Weighted clusters for a compass–Γ-type model on the trillium lattice, K = (−1, −1), Γ = 0.5

Spins 1/2 with Pauli matrices σ = (X, Y, Z) sit on the infinite trillium lattice (a chiral cubic net with three triangles at each site). Its 3D cell has four sites (A1 to A4), and A3(0,0,1) is A3 shifted by (0,0,1) cells. Each cell's twelve bonds form two symmetry classes:
class 1, K₁ = −1: x-bonds A1–A2, A1–A4, A2–A3(0,0,1), A3–A4(−1,0,−1); y-bonds A1–A2(0,−1,0), A1–A4(0,0,−1), A2–A3, A3–A4(−1,1,−1) (making a connected net)
class 2, K₂ = −1: z-bonds A1–A3, A1–A3(1,0,0), A2–A4(0,1,0), A2–A4(−1,1,0) (making chains)
H = Σ K σᵞᵢσᵞⱼ + Γ Σ (σᵅᵢσᵝⱼ + σᵝᵢσᵅⱼ) counts each bond once, with Γ = 0.5. Here γ is the bond's own axis, and α and β are the other two. Bound the ground-state energy per site, e.

Bounds are rounded outwards (lower ones down, upper ones up). Unless stated otherwise, gaps and percentages come from the printed numbers.

Let k₁, k₂ be the means of ⟨σᵞσᵞ⟩ over each class and g₁, g₂ those of ⟨σᵅσᵝ + σᵝσᵅ⟩ over each class. Then e = −2k₁ − k₂ + g₁ + 0.5 g₂. A symmetry that permutes the bonds' axes permutes X, Y and Z with them, by a rotation that includes time reversal if the permutation is odd. One bond is diagonal in Bell states, with levels 1, 1, −2, 0. Term by term, e ≥ −3 × 2 = −6.0000.

Any state bounds e from above. These repeat a unit along the given cell vectors, perhaps with commuting or disjoint gates on top, so that interval arithmetic can evaluate them on the infinite lattice.
optimized unit | repeated by | e ≤
four unentangled spins | (1,0,0) (0,1,0) (0,0,1) | −1.5 + 10⁻⁶
four spins with 12 commuting gates exp(−iθSᶻSᶻ), one a bond, in local axes | (1,0,0) (0,1,0) (0,0,1) | −1.8104
one 16-site cluster | (2,0,0) (0,1,1) (0,1,−1) | −1.7282
one 16-site cluster joined by four 4-site gates | (1,1,−1) (1,−1,1) (0,1,1) | −1.8270

For Anderson's cluster bound, spread one cell's total couplings, −8 for k₁, −4 for k₂, 4 for g₁ and 2 for g₂, over the matching terms in a cluster, to make an operator W. Averaged over its symmetry copies, ⟨W⟩ = 4e in the ground state, so e ≥ λ/4 for its lowest eigenvalue λ. The weights can be tuned, and other terms added with weights that cancel over equivalent places, since neither changes that average. These are five of 38 clusters tried with tuned weights, each the best trade-off of bound and simplicity in its size range, except IV, picked as a weaker contrast:
I, a class-1 bond with three of its nine neighbours: A1, A2, A3, A4, A2(0,−1,0)
II, A1 with its six neighbours: A1, A2, A4(0,0,−1), A3, A3(1,0,0), A4, A2(0,−1,0)
III, a class-1 bond with six of its nine neighbours: A1, A2, A3, A4, A2(0,−1,0), A3(1,0,0), A4(0,0,−1), A4(0,1,0)
IV, A1 with two of its six neighbours and five further sites: A1, A3, A3(1,0,0), A2(0,0,−1), A4(0,1,−1), A1(0,1,−1), A2(1,0,−1), A4(−1,1,−1)
V, a class-1 bond with eight of its nine neighbours: A1, A2, A3, A4, A2(0,−1,0), A4(0,1,0), A1(0,1,0), A3(1,0,0), A4(0,0,−1), A4(−1,1,0)

The table has certified lower bounds on e, with the number of free weights in brackets. The gap is from a row's best bound to the best trial state's energy, relative to that energy's magnitude, 1.8270.
cluster | sites | bonds by class | equal weights | tuned weights | added pair terms | added four-site terms | gap | seconds
I | 5 | 4+2 | −2.8947 | −2.7477 (8) | −2.5913 (43) | none free | 42% | 0.4
II | 7 | 6+3 | −2.7808 | −2.4724 (6) | −2.2815 (30) | not run | 25% | 0.8
III | 8 | 6+4 | −2.8045 | −2.4472 (16) | −2.2121 (174) | not run | 21% | 12
IV | 8 | 6+5 | −2.8185 | −2.6392 (8) | −2.5378 (61) | not run | 39% | 5
V | 10 | 8+5 | −2.7665 | −2.4062 (22) | not run | not run | 32% | 6
On III, tuned weights close 37% of the gap from −2.8045 and added pair terms 24%. The 7 sites of II beat the 8 of IV by 0.2563.

Number the sites of II from 1 to 7. Each row's terms share its weight evenly.
for | terms | equal weight | mean in a ground state of that W | tuned weight
k₁ | 1–2, 1–3 | −8/3 | 0.380 | −3.35
k₁ | 1–6, 1–7 | −8/3 | 0.380 | −3.36
k₁ | 2–4, 3–5 | −8/3 | 0.789 | −1.29
k₂ | 1–4, 1–5 | −8/3 | 0.380 | −3.35
k₂ | 6–7 | −4/3 | 0.789 | −0.65
g₁ | 1–2, 1–3 | 4/3 | −0.486 | 1.74
g₁ | 1–6, 1–7 | 4/3 | −0.486 | 1.74
g₁ | 2–4, 3–5 | 4/3 | −1.490 | 0.52
g₂ | 1–4, 1–5 | 4/3 | −0.486 | 1.74
g₂ | 6–7 | 2/3 | −1.490 | 0.26
Equal weights let g₁ be −1.490 on 2–4 but −0.486 on the equivalent 1–6. Tuning gives these two terms the weights 0.26 and 0.87, and both means become −0.701 in a mixture of the tuned W's lowest states. With these rounded weights, interval Cholesky factorization proves W ≥ −9.8893, so e ≥ −2.4724.

That optimum still tells apart operators that the lattice makes equivalent. Added terms equalize the sets (a), (b) and (c) in turn, each the best of up to four tried, using six of the 24 further free weights.
set | added terms | mean just before its turn | weight
(a) | Z₁X₂, Z₁Y₃ | −0.161 | 1.47
(a) | X₁Z₆, Y₁Z₇ | −0.160 | 0.05
(a) | X₃Z₅, Y₂Z₄ | −0.449 | −1.52
(b) | X₁Z₃, Y₁Z₂ | −0.341 | −0.62
(b) | Z₁X₇, Z₁Y₆ | −0.258 | −3.19
(b) | Z₂X₄, Z₃Y₅ | −0.182 | 3.81
(c) | X₁Z₄, Y₁Z₅ | −0.127 | 1.07
(c) | Z₁X₅, Z₁Y₄ | −0.171 | 0.34
(c) | X₆Z₇, Z₆Y₇ | −0.387 | −1.41
The ten earlier weights are now −3.05, −4.17, −0.78, −3.7, −0.3, 2.52, 3.04, −1.56, 1.92, 0.08. With this rounding, W ≥ −9.3133, so e ≥ −2.3284, a gain of 0.144. With unrounded weights, the three steps bring 28.2%, 39.4% and 32.4% of the gain. The table's −2.2815 comes from a separate certificate, with all 30 free weights tuned to seven decimals.

The best lower bound is the table's entry for III with added pair terms, whose certificate isn't printed. So −2.2121 ≤ e ≤ −1.8270, which is 0.3270 to 0.7121 below the unentangled state's −1.5. Diagonalizing 16 sites with periods (2,0,0) (0,1,1) (0,1,−1) gives an uncertified −1.9050.
uncertified mean | optimum of cluster III | best trial state | difference × coefficient in e
k₁ | 0.4436 | 0.3797 | 0.1278
k₂ | 0.4409 | 0.3668 | 0.0741
g₁ | −0.5753 | −0.4319 | 0.1434
g₂ | −0.6173 | −0.5377 | 0.0398
The last column adds up to 0.3851, which is cluster III's gap.

Retuning cluster III, without added terms, at other values of Γ gives these bounds, beside its uncertified means:
Γ | e ≥ | k₁ | k₂ | g₁ | g₂
−0.1 | −1.6809 | 0.50 | 0.48 | 0.67 | 0.66
0.1 | −1.6619 | 0.51 | 0.48 | −0.56 | −0.57
0.3 | −2.0371 | 0.50 | 0.44 | −0.66 | −0.68
0.7 | −2.8715 | 0.48 | 0.41 | −0.71 | −0.72
0.9 | −3.3038 | 0.47 | 0.40 | −0.72 | −0.73
1.3 | −4.1825 | 0.46 | 0.39 | −0.74 | −0.74
Used as a trial state at another Γ, the original ground state has energy e + (2g₁ + g₂)(Γ − 0.5), which can't be below that row's bound. Since e ≤ −1.8270, Γ = 1.3 gives 2g₁ + g₂ ≥ (−4.1825 + 1.8270)/0.8 ≥ −2.945 and Γ = 0.1 gives 2g₁ + g₂ ≤ (−1.6619 + 1.8270)/(−0.4) ≤ −0.412.